A ground-state bootstrap for a spin-½ chain with XXZ, ZXX and ZZ terms

Each site n ∈ ℤ has a spin ½, with Pauli matrices Xₙ, Yₙ, Zₙ, and

H = Σₙ [XₙXₙ₊₁Zₙ₊₂ + ZₙXₙ₊₁Xₙ₊₂ − 0.5 ZₙZₙ₊₁].

Without a trial state, bound ⟨ZₙZₙ₊₁⟩ and the energy per site, e, in every translation-invariant ground state.

Bounds are rounded outwards (lower ones down, upper ones up). Widths and percentages come from the printed bounds.

A ground state is stationary and no local operator A can lower its energy, so ⟨[H, A]⟩ = 0 and ⟨A†[H, A]⟩ ≥ 0. Here

[H, Xₙ] = 2i(−0.5Zₙ₋₁Yₙ − 0.5YₙZₙ₊₁ + Xₙ₋₂Xₙ₋₁Yₙ + YₙXₙ₊₁Xₙ₊₂),
[H, Yₙ] = 2i(0.5Zₙ₋₁Xₙ + 0.5XₙZₙ₊₁ − Xₙ₋₂Xₙ₋₁Xₙ + Zₙ₋₂Xₙ₋₁Zₙ + Xₙ₋₁ZₙZₙ₊₁ + Zₙ₋₁ZₙXₙ₊₁ − XₙXₙ₊₁Xₙ₊₂ + ZₙXₙ₊₁Zₙ₊₂),
[H, Zₙ] = 2i(−Zₙ₋₂Xₙ₋₁Yₙ − Xₙ₋₁YₙZₙ₊₁ − Zₙ₋₁YₙXₙ₊₁ − YₙXₙ₊₁Zₙ₊₂).

A semidefinite program over locally translation-invariant density matrices on four spins gives only ⟨ZₙZₙ₊₁⟩ ≥ −1. Each line adds one equation, or the real part of one inequality, rescaled and with its strings translated to the origin. It was picked for its gain and brevity, from up to 12 violated ones tried at that step. Its value at the previous optimum and the program's new bound follow.
- A = X₁: ⟨Z₁Z₂ − X₁X₂Z₃ − Z₁X₂X₃⟩ ≥ 0 (was −1.00), and now ⟨ZₙZₙ₊₁⟩ ≥ −0.690.
- A = Y₁X₂: ⟨2Z₁Z₂ − 2X₁X₃ + 2Z₁Z₃ − Y₁Y₂Z₃ + Z₁X₂X₃ − 2X₁X₂X₃X₄ + 2Y₁Y₂X₃X₄ + 2Z₁X₂Z₃X₄⟩ = 0 (was −0.43), and now ⟨ZₙZₙ₊₁⟩ ≥ −0.685.
- A = 3X₂ + iZ₁Y₂: ⟨10Z₁Z₂ − 3Z₁Z₃ − 10X₁X₂Z₃ − 12Z₁X₂X₃ + 6Z₁X₃X₄⟩ ≥ 3 (was 1.34), and now ⟨ZₙZₙ₊₁⟩ ≥ −0.656.
- A = X₁Y₂: ⟨2Z₁Z₂ − 2X₁X₃ + 2Z₁Z₃ + X₁X₂Z₃ − Z₁Y₂Y₃ − 2X₁X₂X₃X₄ + 2X₁X₂Y₃Y₄ + 2X₁Z₂X₃Z₄⟩ = 0 (was −0.95), and now ⟨ZₙZₙ₊₁⟩ ≥ −0.647.

Starting afresh from ⟨ZₙZₙ₊₁⟩ ≤ 1:
- A = X₁Y₂: ⟨2Z₁Z₂ − 2X₁X₃ + 2Z₁Z₃ + X₁X₂Z₃ − Z₁Y₂Y₃ − 2X₁X₂X₃X₄ + 2X₁X₂Y₃Y₄ + 2X₁Z₂X₃Z₄⟩ = 0 (was 4.00), and still ⟨ZₙZₙ₊₁⟩ ≤ 1.
- A = Z₂ − X₁X₂: ⟨2X₁X₃ + 2Z₁Z₃ + 7X₁X₂Z₃ + 8Z₁X₂X₃ + Z₁Y₂Y₃ + 2X₁X₂X₃X₄ − 2X₁X₂Y₃Y₄ + 2X₁Z₂X₃Z₄⟩ ≤ 0 (was 6.00), and now ⟨ZₙZₙ₊₁⟩ ≤ 0.857.
- A = Z₁ + Z₂ + 2Y₁Y₂: ⟨4X₁X₃ − 4Z₁Z₃ − 11X₁X₂Z₃ + Y₁Y₂Z₃ − 11Z₁X₂X₃ + Z₁Y₂Y₃ − 4X₁X₂X₃X₄ + 2X₁X₂Y₃Y₄ + 2X₁Z₂X₃Z₄ + 2Y₁Y₂X₃X₄ + 2Z₁X₂Z₃X₄⟩ ≥ 0 (was −2.04), and now ⟨ZₙZₙ₊₁⟩ ≤ 0.845.
- A = Z₁ + Z₂ − 2X₁X₂: ⟨4X₁X₃ + 4Z₁Z₃ + 11X₁X₂Z₃ − Y₁Y₂Z₃ + 11Z₁X₂X₃ − Z₁Y₂Y₃ + 4X₁X₂X₃X₄ − 2X₁X₂Y₃Y₄ + 2X₁Z₂X₃Z₄ − 2Y₁Y₂X₃X₄ + 2Z₁X₂Z₃X₄⟩ ≤ 0 (was 1.03), and now ⟨ZₙZₙ₊₁⟩ ≤ 0.841.

Starting afresh from e ≤ 1.530:
- A = 3Y₂ − iZ₁X₂: ⟨10Z₁Z₂ − 3Z₁Z₃ − 28X₁X₂Z₃ − 6Y₁Y₂Z₃ − 30Z₁X₂X₃ − 6Z₁Y₂Y₃ + 6Z₁X₃X₄⟩ ≥ 3 (was −48.74), and now e ≤ 0.310.
- A = 2X₁Y₂ + Y₁X₂: ⟨5Z₁Z₂ + 4Z₁Z₃ − 18X₁X₂Z₃ + 4Y₁Y₂Z₃ − 12Z₁X₂X₃ + 4Z₁Y₂Y₃ − 4X₁X₂Z₄ − 4Z₁X₃X₄⟩ ≥ 0 (was −14.73), and now e ≤ 0.103.
- A = 3X₁ + iY₁Z₂: ⟨10Z₁Z₂ − 3Z₁Z₃ − 12X₁X₂Z₃ − 10Z₁X₂X₃ + 6X₁X₂Z₄⟩ ≥ 3 (was −7.12), and now e ≤ −0.005.

The state may be averaged over complex conjugation and over the Pauli strings that commute with H, which settles many equations. With the remaining ones that fit the window (for single strings A within it), and the inequalities of all A on k adjacent spins, the bounds are as follows. Widths are those of e, relative to the estimate |e| ≈ 1.25049 from the trial state below.

spins | k | equations | ⟨ZₙZₙ₊₁⟩ | e | width / |e| | time
3 | 1 | 0 | −0.895 to 1 | −2.062 to 0.001 | 165% | 0.07 s
4 | 2 | 2 | −0.639 to 0.814 | −1.687 to −0.166 | 122% | 0.1 s
5 | 3 | 4 | −0.364 to 0.707 | −1.298 to −0.520 | 62% | 0.3 s
6 | 4 | 20 | −0.202 to 0.662 | −1.295 to −0.716 | 46% | 5 s

A matrix-product state of bond dimension 32 has ⟨ZₙZₙ₊₁⟩ = 0.6204 and proves e ≤ −1.25049. On six spins:

conditions | ⟨ZₙZₙ₊₁⟩
equations only | −1 to 0.694
equations, k = 1 | −0.601 to 0.694
equations, k = 2 | −0.511 to 0.694
equations, k = 3 | −0.295 to 0.681
equations, k = 4 | −0.202 to 0.662
e ≤ −1.25049 only | 0.246 to 0.736
equations, k = 4, e ≤ −1.25049 | 0.314 to 0.648

The interval from commutators, of width 0.864, is 1.8 times wider than the one from the trial energy, of width 0.490. On six spins positivity alone gives e ≥ −1.295, and commutators add nothing to these digits. Without a trial state, the best bounds are −0.202 ≤ ⟨ZₙZₙ₊₁⟩ ≤ 0.662 and −1.295 ≤ e ≤ −0.716. They come from the first table's row for six spins. The programs' certificates are not printed.